Exactly solvable pieces for the SU(3) Heisenberg model on the orthorhombic lattice, J = (1, 2/3, 1/3)

SU(3) spins, each with three colours, sit on the infinite orthorhombic lattice (a simple cubic lattice with one coupling for each axis). Its 3D cell has one site (A), and A(1,0,0) is A shifted by (1,0,0) cells. Each cell's three bonds form three symmetry classes:
class 1, J₁ = 1: A–A(1,0,0) (making chains)
class 2, J₂ = 2/3: A–A(0,1,0) (making chains)
class 3, J₃ = 1/3: A–A(0,0,1) (making chains)
H = Σ J Pᵢⱼ counts each bond once, and Pᵢⱼ swaps two sites' colours. Bound the ground-state energy per site, e.

Decimal bounds are rounded outwards (lower ones down, upper ones up). Gaps and percentages come from the printed numbers.

Let pₖ be the mean of ⟨P⟩ over class k. The classes have 1, 1 and 1 bonds per site, so e = p₁ + (2/3)p₂ + (1/3)p₃. An operator inequality on a small piece, averaged over its symmetry copies, constrains p₁, p₂ and p₃ in any state. Minimizing e under such constraints gives a lower bound. A piece's sites are numbered as listed. The sum C of all swaps within a set equals Σ (column − row) over the boxes of its Young diagram, which has at most three rows, and subsets' diagrams combine by the Littlewood–Richardson rule. Diagrams are given by row lengths, in the order of the C terms.

Single bonds allow −1 ≤ p₁, p₂, p₃ ≤ 1, so e ≥ −2, with the optimum p = (−1, −1, −1).

Stars.
(a) On the four-arm star {A, A(1,0,0), A(−1,0,0), A(0,1,0), A(0,−1,0)}, P₁₂+P₁₃+P₁₄+P₁₅ = C(1…5) − C(2…5) has minimum −2, at [2,2,1] [2,2] (C = −2, 0) and [3,1,1] [3,1] (C = 0, 2), and next −1, at [4,1] [4] (C = 5, 6). Its bonds 1–2, 1–3 (class 1) and 1–4, 1–5 (class 2) give 2p₁ + 2p₂ ≥ −2, which the last optimum's −4 violates.
(b) The four-arm star {A, A(1,0,0), A(−1,0,0), A(0,0,1), A(0,0,−1)} has the levels of (a). Its bonds 1–2, 1–3 (class 1) and 1–4, 1–5 (class 3) give 2p₁ + 2p₃ ≥ −2, which the last optimum's −4 violates.
By (a) and (b), e = (1/3)(2p₁ + 2p₂) + (1/6)(2p₁ + 2p₃) ≥ −2/3 − 1/3 = −1, now at p = (−1, 0, 0).

Complete multipartite pieces.
(c) On the square {A, A(1,1,0), A(1,0,0), A(0,1,0)} (opposite corners first), P₁₃+P₁₄+P₂₃+P₂₄ = C(1…4) − C(3,4) − C(1,2) has minimum −2, at [2,1,1] [2] [1,1] (C = −2, 1, −1) and [2,2] [2] [2] (C = 0, 1, 1), up to swapping like groups of sites, and next 0, for example at [2,1,1] [1,1] [1,1] (C = −2, −1, −1). Its bonds 1–3, 2–4 (class 1) and 1–4, 2–3 (class 2) give 2p₁ + 2p₂ ≥ −2, which the last optimum's −2 just meets.
They gain nothing, as p = (−1, 0, 0) still satisfies all 3 inequalities kept for these pieces. The others are 2p₁ + 2p₃ ≥ −2, from equal weights on the square {A, A(1,0,1), A(1,0,0), A(0,0,1)} (opposite corners first); and 2p₂ + 2p₃ ≥ −2, from equal weights on the square {A, A(0,1,1), A(0,1,0), A(0,0,1)} (opposite corners first).

Trial states give upper bounds.
A group of n sites, antisymmetrized in n colours, has P = −1 inside. Between groups of n and m sites with s colours in common, ⟨P⟩ = s/(nm).
Colour {A, A(1,0,0)} with 1,2 and {A(0,0,1)} with 3, and repeat by (1,1,−1), (1,0,1) and (0,1,1). Then p₁ = (−1 + 2 × 0)/3 = −1/3, p₂ = (2 × 0 + 1/2)/3 = 1/6 and p₃ = (2 × 0 + 1/2)/3 = 1/6, so e ≤ −1/6 < −0.1666.
Colour {A, A(1,0,0), A(−1,0,0)} with 1,2,3, and repeat by (1,1,−1), (1,0,1) and (0,1,1). Then p₁ = (2 × (−1) + 1/3)/3 = −5/9, p₂ = 1/3 and p₃ = 1/3, so e ≤ −2/9 < −0.2222.
Random colours have e = 2/3, and the second state gains 8/9 on that.

Each row keeps the pieces above it, except in the last column. Gaps run from the exact fractions above to the −2/9 of the second state, relative to that gain.
pieces added | inequalities kept for these pieces (the strongest for each left side) | e ≥ | gap | e ≥ from these and single bonds
single bonds | 6 | −2.0000 | 200% | −2.0000
stars | 16 | −1.0000 | 88% | −1.0000
complete multipartite pieces | 3 | −1.0000 | 88% | −1.0000
The last column also rests on:
  for complete multipartite pieces, e = (1/3)(2p₁ + 2p₂) + (1/6)(2p₁ + 2p₃) ≥ −2/3 − 1/3 = −1
Of the inequalities kept in all rows together, 14 aren't printed above, as no bound in the table needs them.

So −1.0000 ≤ e ≤ −0.2222. The second state leaves slack 14/9 in (a) and 14/9 in (b). Multiplied by 1/3 and 1/6, that is 67% and 33% of the gap of 7/9. With e ≤ −2/9, single bonds and the lettered inequalities force p₁ ≤ 0.778.

Varying J₂ alone also uses:
  2p₁ + 2p₂ + 2p₃ ≥ −2, from equal weights on the six-arm star {A, A(1,0,0), A(−1,0,0), A(0,1,0), A(0,−1,0), A(0,0,1), A(0,0,−1)}
The bound is then a broken line:
J₂ | optimal p | e ≥
0 to 1 | (−1, 0, 0) | −1
1 to 2 | (0, −1, 0) | −J₂